Casimir bounds for a Heisenberg magnet in a field on a star with six arms

Site i has spin sᵢ and spin vector Sᵢ (ħ = 1). Enclose the lowest eigenvalue E₀ of
  (a) H = S₁·S₂ + S₁·S₃ + S₁·S₄ + S₁·S₅ + S₁·S₆ + S₁·S₇ − 2Σᵢ Sᵢᶻ, with all spins 1/2
  (b) H = S₁·S₂ + S₁·S₃ + S₁·S₄ + S₁·S₅ + S₁·S₆ + S₁·S₇ − 3Σᵢ Sᵢᶻ, with all spins 1/2

(a) Giving each term its own lowest eigenvalue, E₀ ≥ −23/2. Larger blocks can do better, and the addition of angular momenta solves some of them.

If the spins of two groups of sites add up to p ≥ q, the scalar product of their spin vectors is at least −q(p + 1). Two groups of sites whose spins add up to p and q have, at total spin S, a scalar product of at least [S(S+1) − p(p+1) − q(q+1)]/2. When a block's field μ equals one of its allowed values of S, S(S+1)/2 − μS is least there. Allowing single bonds to take shares of the field, write H as the sum of the left sides in
  2(−S₂ᶻ) ≥ −1
  2(−S₃ᶻ) ≥ −1
  −S₄ᶻ ≥ −1/2
  −S₅ᶻ ≥ −1/2
  2(−S₆ᶻ) ≥ −1
  2(−S₇ᶻ) ≥ −1
  S₁·S₂ ≥ −(1/2)·(3/2) = −3/4
  S₁·S₃ ≥ −3/4
  S₁·S₄ − (S₁ + S₄)ᶻ ≥ (2 − 2·(3/4))/2 − 1 = −3/4
  S₁·S₅ − (S₁ + S₅)ᶻ ≥ −3/4
  S₁·S₆ ≥ −3/4
  S₁·S₇ ≥ −3/4
The shared terms add up: −1 − 1 = −2 for S₄ᶻ, S₅ᶻ, S₁ᶻ. So E₀ ≥ −19/2 = −9.5.

Allowing stars (a site with some of its neighbours), write H as the sum of the left sides in
  (3/7)S₁·(S₂ + S₃ + S₄ + S₅ + S₆ + S₇) ≥ −(3/7)·(1/2)·4 = −6/7
  (4/7)[S₁·(S₂ + S₃ + S₄ + S₅ + S₆ + S₇) − (7/2)(S₁ + S₂ + S₃ + S₄ + S₅ + S₆ + S₇)ᶻ] ≥ (4/7)[(63/4 − 3/4 − 12)/2 − 49/4] = −43/7
Here 3/7 + 4/7 = 1 for S₁·S₂, S₁·S₃, S₁·S₄, S₁·S₅, S₁·S₆, S₁·S₇; −(4/7)·(7/2) = −2 for S₁ᶻ, S₂ᶻ, S₃ᶻ, S₄ᶻ, S₅ᶻ, S₆ᶻ, S₇ᶻ. So E₀ ≥ −7.

For an upper bound, take the state with
  S₂ + S₃ + S₄ + S₅ + S₆ + S₇ (spin 3) and S₁ coupled to spin 5/2 up, with scalar product −2 and ⟨S₁ᶻ⟩ = −5/14, ⟨S₂ᶻ⟩ = ⟨S₃ᶻ⟩ = ⟨S₄ᶻ⟩ = ⟨S₅ᶻ⟩ = ⟨S₆ᶻ⟩ = ⟨S₇ᶻ⟩ = 10/21
In a group of sites at its largest spin p, Sᵢ acts as sᵢ/p times the group's spin, and an inner bond gives sᵢsⱼ. The moments follow from a rule: if spins p and q are coupled to total spin S with Sᶻ = S, the first has the mean z component [S(S+1) + p(p+1) − q(q+1)]/(2S + 2). This gives ⟨H⟩ = −1/3 − 1/3 − 1/3 − 1/3 − 1/3 − 1/3 − 2·(5/2) = −7. The bounds meet, so E₀ = −7.

(b) Term by term, E₀ ≥ −15.

Allowing single bonds to take shares of the field, write H as the sum of the left sides in
  3(−S₂ᶻ) ≥ −3/2
  3(−S₃ᶻ) ≥ −3/2
  2(−S₄ᶻ) ≥ −1
  2(−S₅ᶻ) ≥ −1
  2(−S₆ᶻ) ≥ −1
  3(−S₇ᶻ) ≥ −3/2
  S₁·S₂ ≥ −3/4
  S₁·S₃ ≥ −3/4
  S₁·S₄ − (S₁ + S₄)ᶻ ≥ −3/4
  S₁·S₅ − (S₁ + S₅)ᶻ ≥ −3/4
  S₁·S₆ − (S₁ + S₆)ᶻ ≥ −3/4
  S₁·S₇ ≥ −3/4
Here −2 − 1 = −3 for S₄ᶻ, S₅ᶻ, S₆ᶻ; −1 − 1 − 1 = −3 for S₁ᶻ. So E₀ ≥ −12.

Allowing stars, write H as the sum of the left sides in
  (1/7)S₁·(S₂ + S₃ + S₄ + S₅ + S₆ + S₇) ≥ −(1/7)·(1/2)·4 = −2/7
  (6/7)[S₁·(S₂ + S₃ + S₄ + S₅ + S₆ + S₇) − (7/2)(S₁ + S₂ + S₃ + S₄ + S₅ + S₆ + S₇)ᶻ] ≥ (6/7)[(63/4 − 3/4 − 12)/2 − 49/4] = −129/14
Here 1/7 + 6/7 = 1 for S₁·S₂, S₁·S₃, S₁·S₄, S₁·S₅, S₁·S₆, S₁·S₇; −(6/7)·(7/2) = −3 for S₁ᶻ, S₂ᶻ, S₃ᶻ, S₄ᶻ, S₅ᶻ, S₆ᶻ, S₇ᶻ. So E₀ ≥ −19/2 = −9.5.

For an upper bound, take the state with
  S₂ + S₃ + S₄ + S₅ + S₆ + S₇ (spin 3) and S₁ coupled to spin 5/2 up, with scalar product −2 and ⟨S₁ᶻ⟩ = −5/14, ⟨S₂ᶻ⟩ = ⟨S₃ᶻ⟩ = ⟨S₄ᶻ⟩ = ⟨S₅ᶻ⟩ = ⟨S₆ᶻ⟩ = ⟨S₇ᶻ⟩ = 10/21
This gives ⟨H⟩ = −1/3 − 1/3 − 1/3 − 1/3 − 1/3 − 1/3 − 3·(5/2) = −19/2 = −9.5. The bounds meet, so E₀ = −19/2 = −9.5.